Two electrons in a prolate quantum dot

Two electrons in a trap with frequencies 3, 3 and 1 have the relative Hamiltonian H = p² + ¼[9(x² + y²) + z²] + λ/r on ℝ³, in oscillator units, with λ = 6. E₁ ≤ E₂ ≤ … are its singlet levels that are odd in z, with angular momentum 1 about that axis.

Bounds, including ρ, are rounded outwards (lower ones down, upper ones up). Gaps come from the printed numbers.

At λ = 0, the levels (i + ½) + 3(j + 1), with i odd and j = 1, 3, …, begin with 7.5 at (1, 1), 9.5 at (3, 1), 11.5 at (5, 1), 13.5 at (1, 3), 13.5 at (7, 1) and 15.5 at (3, 3). The tangent 6/r ≥ 9/2.6 − 3r²/2.6³ takes 0.68275 off each squared trap frequency, leaving modes 0.56325 and 2.88396. So E₁ ≥ 10.074 from 3.46154 + 1.5 × 0.56325 + 2 × 2.88396 and E₂ ≥ 11.200 from 3.46154 + 3.5 × 0.56325 + 2 × 2.88396.

Trial functions are rᵏ Y(l, m = 1) exp(−0.425r²), with θ the angle from the z axis and |l| ≤ k ≤ D. H sends rᵏ to [l(l + 1) − k(k + 1)]rᵏ⁻² + λrᵏ⁻¹ + (1.7k + 2.55)rᵏ + (1.5275 − 2 cos²θ)rᵏ⁺², and between l = 2, 4 and 6, cos²θ has diagonal 3/7, 37/77, 27/55 and couplings √(8/147) and √(280/4719).

Levels rise with λ, and if Eₙ₊₁ ≥ ρ, a state with mean η < ρ and variance σ² proves Eₙ ≥ η − σ²/(ρ − η). So start from E₆ ≥ 15.5, and raise λ while the Ritz value of E₅ (D = 28) stays under that.
λ | Ritz values just below η | η − σ²/(ρ − η) | from here on
4.2 | 9.62, 11.32, 13.11, 14.95 | 15.4385 − (7.9×10⁻⁶)/(15.5 − 15.4385) | E₅ ≥ 15.438
5.5 | 10.20, 11.85, 13.60 | 15.3982 − 0.00027/(15.438 − 15.3982) | E₄ ≥ 15.391

At λ = 6, take ρ = 15.391. On the lowest three Ritz vectors, each negative eigenvalue μ of H − ρ against (H − ρ)² gives one of Lehmann's lower bounds ρ + 1/μ, from E₃ down. E₁'s gap is relative to its Coulomb shift 2.92.
D | functions | E₃ | E₂ | E₁ | σ² for E₁ | gap | time
4 | 4 | [10.99, 18.55] | [7.39, 14.37] | ≤ 10.945 | 2.6 | – | 7 ms
6 | 9 | [12.05, 16.66] | [10.23, 12.94] | ≤ 10.577 | 1.2 | – | 8 ms
8 | 16 | [12.28, 15.03] | [10.39, 12.39] | [−0.52, 10.46] | 0.41 | 376% | 10 ms
12 | 36 | [12.87, 13.98] | [11.86, 12.09] | [10.4139, 10.4209] | 0.025 | 0.24% | 20 ms
16 | 64 | [13.64, 13.80] | [12.0498, 12.0569] | [10.41928, 10.41945] | 0.00077 | 0.0058% | 30 ms
24 | 144 | [13.78044, 13.78077] | [12.0558443, 12.0558492] | [10.419417732, 10.419417783] | 2.5×10⁻⁷ | 1.7×10⁻⁶% | 0.11 s
For E₁ alone, ρ = 11.200 would have served too. E₁'s trial state has weights 0.5250, 0.3448, 0.1040, 0.0218, 0.0037, 0.0005 in l = 2, 4, 6, 8, 10, 12, and under 0.0001 in each other l.